A Landau-level droplet of seven bosons at L = 33 with contact repulsion: bounds from smaller clusters

Seven bosons in the plane are restricted to one Landau level, with orbitals of angular momentum 0, 1, 2, … and total angular momentum L = 33, which leaves 2,738 states. A pair of relative angular momentum m (even) has the energy V_m = 1 at m = 0 and 0 beyond. Bound the least interaction energy E.

Bounds are rounded outwards (lower ones down, upper ones up). Gaps come from the printed numbers.

The energy is Σ V_m n_m, where n_m ≥ 0 is the mean number of pairs with that m, so conditions on the n_m bound it from below. The m of the 21 pairs sum to 7/2 times the part of L that isn't in the centre of mass, so Σ m n_m ≤ 7·33/2 = 115.5, a mean m ≤ 11/2. That allows n₂ = 21, so it gives only E ≥ 0.

The guiding-centre structure factor at wave number √x is a mean square. Averaged over directions, that says S(x) = 3.5 exp(x/2) + Σ n_m L_m(x) ≥ 0, with Laguerre's L_m. With the first term rounded up, that optimum has S(1.5) ≈ 7.41 + 21·(−0.875) ≈ −11.0. Imposing it at 19 points up to x = 5 moves the optimum to n₂ ≈ 12.85, n₆ ≈ 1.32, n₈ ≈ 5.99, n₁₆ ≈ 0.159 and n₁₈ ≈ 0.680, and gains nothing.

Clusters give another bound. Let e_k(M) be the least energy of k particles with angular momentum M. Any k of the seven have the same energy per pair as the whole, and a mean internal M ≤ 33(k − 1)/6, so the lower convex hull of e_k over all M ≤ 33 bounds that energy. Only M near the mean are listed, but the hull also takes in the others, bounded by diagonalization or by the hull for k − 1.
k = 3, mean M ≤ 11: the bound on e₃(6) is already 0, so there is no gain.
k = 4, mean M ≤ 33/2: the bound on e₄(12) is already 0, so there is no gain.
k = 5, mean M ≤ 22: the bound on e₅(20) is already 0, so there is no gain.
k = 6, mean M ≤ 55/2: for M = 23 to 32, e₆ ≥ 1.1409, 0.6185, 0.6185, 0.6185, 0.6185, 0.6185, 0.6185, 0, 0, 0. The hull rests on M = 24 and 30, so E ≥ (21/15)·[(5/12)·0.6185 + (7/12)·0] ≥ 0.36.

From above, the best single configuration, in the orbitals 0² 5⁴ 13¹ (exponents are occupations), has n₀, n₂, …, n₁₄ ≈ 3.24, 6.76, 3.86, 1.58, 1.94, 2.10, 0.04, 0.31 and, from all its unrounded n_m, E ≤ 3.24. Diagonalization gives 1.10, 7.89, 3.42, 3.16, 1.98, 1.54, 1.04, 0.62 and E ≤ 1.10, with three units of L in the centre of mass.
bound | largest matrix | E ≥ | gap/1.10 | time
pairs | 1 | 0.00 | 100% | –
pairs and S(x) | 1 | 0.00 | 100% | 8 ms
k = 3 | 30 | 0.00 | 100% | 20 ms
k = 4 | 120 | 0.00 | 100% | 20 ms
k = 5 | 480 | 0.00 | 100% | 0.1 s
k = 6 | 1540 | 0.36 | 67% | 3 s

For L = 30 to 35, the best of these methods, rerun at each L, put E in [0.72, 1.10], [0.60, 1.10], [0.48, 1.10], [0.36, 1.10], [0.24, 1.10], [0.12, 0.62].